An exciton in a square quantum well in a magnetic field

An electron and a hole with m_h/m_e = 3 lie between hard walls at z = 0 and 0.5. With p their relative momentum in the plane and r their distance, H = ½(p + A)² − 0.375∂²/∂z_e² − 0.125∂²/∂z_h² − 1/r, and A = 2.5(−y, x), in effective atomic units. In the continuum, enclose E, the lowest level with L_z = 0 that is even about the midplane, measured from 2π² + 2.5.

Bounds are rounded outwards (lower ones down, upper ones up), with the costs Δ rounded down, and θ and the lowest K up. Percentages come from the printed bounds, and the one after “at most” is rounded up.

With ρ the distance in the plane, 1/r ≤ 1/ρ, and dropping the diamagnetic term gives the two-dimensional level n = 1/2, E ≥ −2 − 2.5, the last term being B(L_z − 1)/2.

Subband n is sin(nπz/0.5). The next six pairs of electron and hole subbands of even parity, (1, 3), (2, 2), (1, 5), (2, 4), (3, 1) and (3, 3), cost 2, 3, 6, 6, 6 and 8 times 2π² more than the lowest, or at least Δ = 39.4, 59.2, 118, 118, 118 and 157. Hydrogen's ground state and the diamagnetic inequality give ⟨1/r⟩ ≤ √(2⟨K⟩) for the whole kinetic energy K. The ratio of that bound to K's excess over the threshold falls as K grows. So in the higher subbands it is greatest at their lowest K, about 61.8, where it's √123.6/39.4 ≤ θ = 0.29. So 0.71Δ is left after the attraction. Let V(ρ) be the elements of 1/r from the lowest subband, with V₁ the diagonal one. Keeping that subband alone, the planar well of depth V₁ bounds E from above. Completing a square with each higher subband's remaining cost gives the deeper well W = V₁ + ΣV²/(0.71Δ), which bounds it from below. The table shows three of the V. Its W sums five, unrounded, and charges the rest of the variance to the sixth Δ.
ρ | 1/ρ | V₁ | V to (1, 3) | V to (2, 2) | V to (1, 5) | variance of 1/r | W | 0.92/ρ − 0.23 + 3.125ρ²
0.02 | 50.0 | 16.0 | −3.3 | 6.4 | −0.069 | 160 | 18.5 | 45.8
0.03 | 33.3 | 13.7 | −2.6 | 4.9 | −0.067 | 78 | 15.0 | 30.4
0.05 | 20.0 | 10.8 | −1.7 | 3.2 | −0.063 | 27 | 11.3 | 18.2
0.08 | 12.5 | 8.34 | −1.1 | 2.0 | −0.055 | 8.2 | 8.51 | 11.3
0.1 | 10.0 | 7.26 | −0.80 | 1.5 | −0.050 | 4.3 | 7.35 | 9.00
0.2 | 5.00 | 4.37 | −0.26 | 0.46 | −0.027 | 0.37 | 4.38 | 4.50
0.3 | 3.33 | 3.10 | −0.11 | 0.19 | −0.014 | 0.063 | 3.10 | 3.12
0.5 | 2.00 | 1.94 | −0.031 | 0.053 | −0.0049 | 0.0049 | 1.94 | 2.39
0.7 | 1.43 | 1.41 | −0.012 | 0.021 | −0.0021 | 7.7e-4 | 1.41 | 2.62
1 | 1.00 | 0.992 | −0.0045 | 0.0077 | −7.9e-4 | 1.0e-4 | 0.992 | 3.82
The last column is proved to exceed W, so E ≥ −2.5 + 0.23 − 0.92²/(2·0.5²) ≥ −3.97. The mean squared separation along z is 0.25·(1/6 − 1/π²) ≈ 0.01634, so far out V₁ ≈ 1/ρ − 0.00817/ρ³.

Fine staircases put V₁'s level between −2.7127 and −2.7052, so E ≤ −2.7052. All the V² add up to the variance of 1/r in the lowest subband, so W's sum can stop after a few terms, with the remainder charged to the next Δ:
terms | next Δ | lower | gap/binding | seconds
0 | 39.4 | −2.8028 | 3.6% | 0.4
1 | 59.2 | −2.7742 | 2.6% | 0.4
2 | 118 | −2.7547 | 1.8% | 0.4
3 | 118 | −2.7547 | 1.8% | 0.5
5 | 157 | −2.7507 | 1.7% | 0.4
So one subband misses at most 1.7% of the binding energy, which is taken at the upper bound. The staircases' own error is 16% of the last gap.

The one-subband state has ⟨ρ⟩ ≈ 0.440 and ⟨V₁⟩ ≈ 3.05, and ⟨V²⟩/Δ is 0.19/39.4 ≈ 0.0048 for (1, 3), 0.66/59.2 ≈ 0.011 for (2, 2), 4.4e-4/118 ≈ 3.7e-6 for (1, 5), 0.066/118 ≈ 5.6e-4 for (2, 4) and 0.19/118 ≈ 0.0016 for (3, 1) (uncertified).

Scaling the width, with each E measured from its own subband:
width | θ | lower | upper | gap/binding
0.15 | 0.084 | −3.27591 | −3.26861 | 0.22%
0.3 | 0.17 | −3.0003 | −2.9811 | 0.64%
0.4 | 0.23 | −2.8628 | −2.8322 | 1.1%
0.5 | 0.29 | −2.7507 | −2.7052 | 1.7%
0.6 | 0.35 | −2.6592 | −2.5946 | 2.5%